The transverse-field Ising model on a polyhedron of 8 triangles and 8 quadrilaterals, at Γ = 3

With Pauli matrices on 14 sites, H = C − Γ Σ Xᵢ and C = Σ J ZᵢZⱼ over 28 bonds:
J = 1 on the path 1–2–…–14, 1–4, 1–5, 1–6, 2–7, 2–10, 3–10, 3–11, 4–12, 5–13, 6–8, 7–9, 8–13, 9–14, 11–14, 12–14
Bound the lowest energy E₀.

Bounds are rounded outwards (lower ones down, upper ones up), and the values g(b) are rounded down before they are summed. Errors come from the printed bounds.

C is least, −20, in 2 configurations, such as {2,4,6,9,11,13} down, which frustrates 1–5, 3–10, 7–8, 12–14. So −20 − 14×3 = −62 ≤ E₀ ≤ −42, the energy with every X = 1. Give each site half of its bonds' energy, of size at most ½Σ|J|. Xᵢ anticommutes with that, so E₀ ≥ −14×√(3² + 2²) ≥ −50.478.

No off-diagonal element is positive, so E₀ ≥ min Hψ/ψ over configurations, for any ψ > 0 (Barta). Take ψ = r^(C/2) with r = 0.863. If flipping site i raises C by 2bᵢ, then Hψ/ψ = Σ g(bᵢ) with g(b) = −b/2 − 3×0.863ᵇ, which is at least −3.665 at b = 4, −3.235 at 2, −3 at 0, −3.029 at −2, −3.409 at −4. The worst configuration at each value of C:
C | configurations | down spins of the worst | Hψ/ψ
−20 | 2 | {2,4,6,9,11,13} | 6g(4) + 8g(2) ≥ −47.87
−16 | 16 | {1,3,5,7,8,10,12} | 4g(4) + 9g(2) + g(−2) ≥ −46.804
−12 | 268 | {2,4,6,9,11} | 5g(4) + 4g(2) + 4g(0) + g(−4) ≥ −46.674
−8 | 1568 | {1,3,5,7,8,10} | 2g(4) + 8g(2) + 2g(0) + 2g(−4) ≥ −46.028
−4 | 4110 | {2,4,6,9} | 4g(4) + 2g(2) + 4g(0) + 2g(−2) + 2g(−4) ≥ −46.006
0 | 5088 | {1,3,7,10} | 3g(4) + 2g(2) + 4g(0) + 2g(−2) + 3g(−4) ≥ −45.75
4 | 3288 | {2,4,6} | 3g(4) + g(2) + 3g(0) + 3g(−2) + 4g(−4) ≥ −45.953
8 | 1440 | {1,3,5} | g(4) + 3g(2) + 2g(0) + 3g(−2) + 5g(−4) ≥ −45.502
12 | 494 | {1,3} | 2g(4) + 2g(0) + 4g(−2) + 6g(−4) ≥ −45.9
16 | 80 | {1,5} | 2g(2) + 2g(0) + 2g(−2) + 8g(−4) ≥ −45.8
20 | 28 | {1} | g(4) + 4g(−2) + 9g(−4) ≥ −46.462
28 | 2 | {} | 14g(−4) ≥ −47.726
So Barta's bound is E₀ ≥ −47.87.

The eigenvector certifies −44.18185 ≤ E₀ ≤ −44.18184. It has mean X ≈ 0.95, and weight ≈ 0.0046 on the 2 minima of C. Optimized Barta and Rayleigh bounds, with sizes counted after symmetry, and errors from that upper end relative to the 2.18184 that it gains below −42:
  log ψ ∝ C (1 parameter): −47.831 (167%) and −44.122 (2.7%)
  a weight per bond (4 parameters): −46.577 (110%) and −44.134 (2.2%)
  + ZᵢZⱼ at distance 2 (12 parameters, 0.2 s): −44.613 (20%) and −44.1789 (0.13%)
  + all ZᵢZⱼ (17 parameters, 0.2 s): −44.420 (11%) and −44.18140 (0.020%)
  + any function of each bᵢ (23 parameters, 0.3 s): −44.282 (4.6%) and −44.18170 (<0.01%)
Minimizing ⟨H⟩ subject only to ⟨O†O⟩ ≥ 0 needs no enumeration. It gives −44.279 (4.5%; 54 moments) with O spanned by 1 and single Paulis, −44.279 (4.5%; 140 moments) with bond ZZ too and −44.1861 (0.20%; 1093 moments, 3 s) with all bond strings.

The two simple lower bounds at other fields, each retuned, with wC shared out among the sites and the rest bounded by C's minimum:
Γ | w | anticommutation ≥ | r | Barta ≥ | E₀ ≤
0.25 | 0.15 | −22.47 | 0.52 | −20.66 | −20.17
1 | 0.5 | −29.80 | 0.715 | −25.66 | −22.72
10 | 1 | −142.78 | 0.9526 | −142.02 | −140.67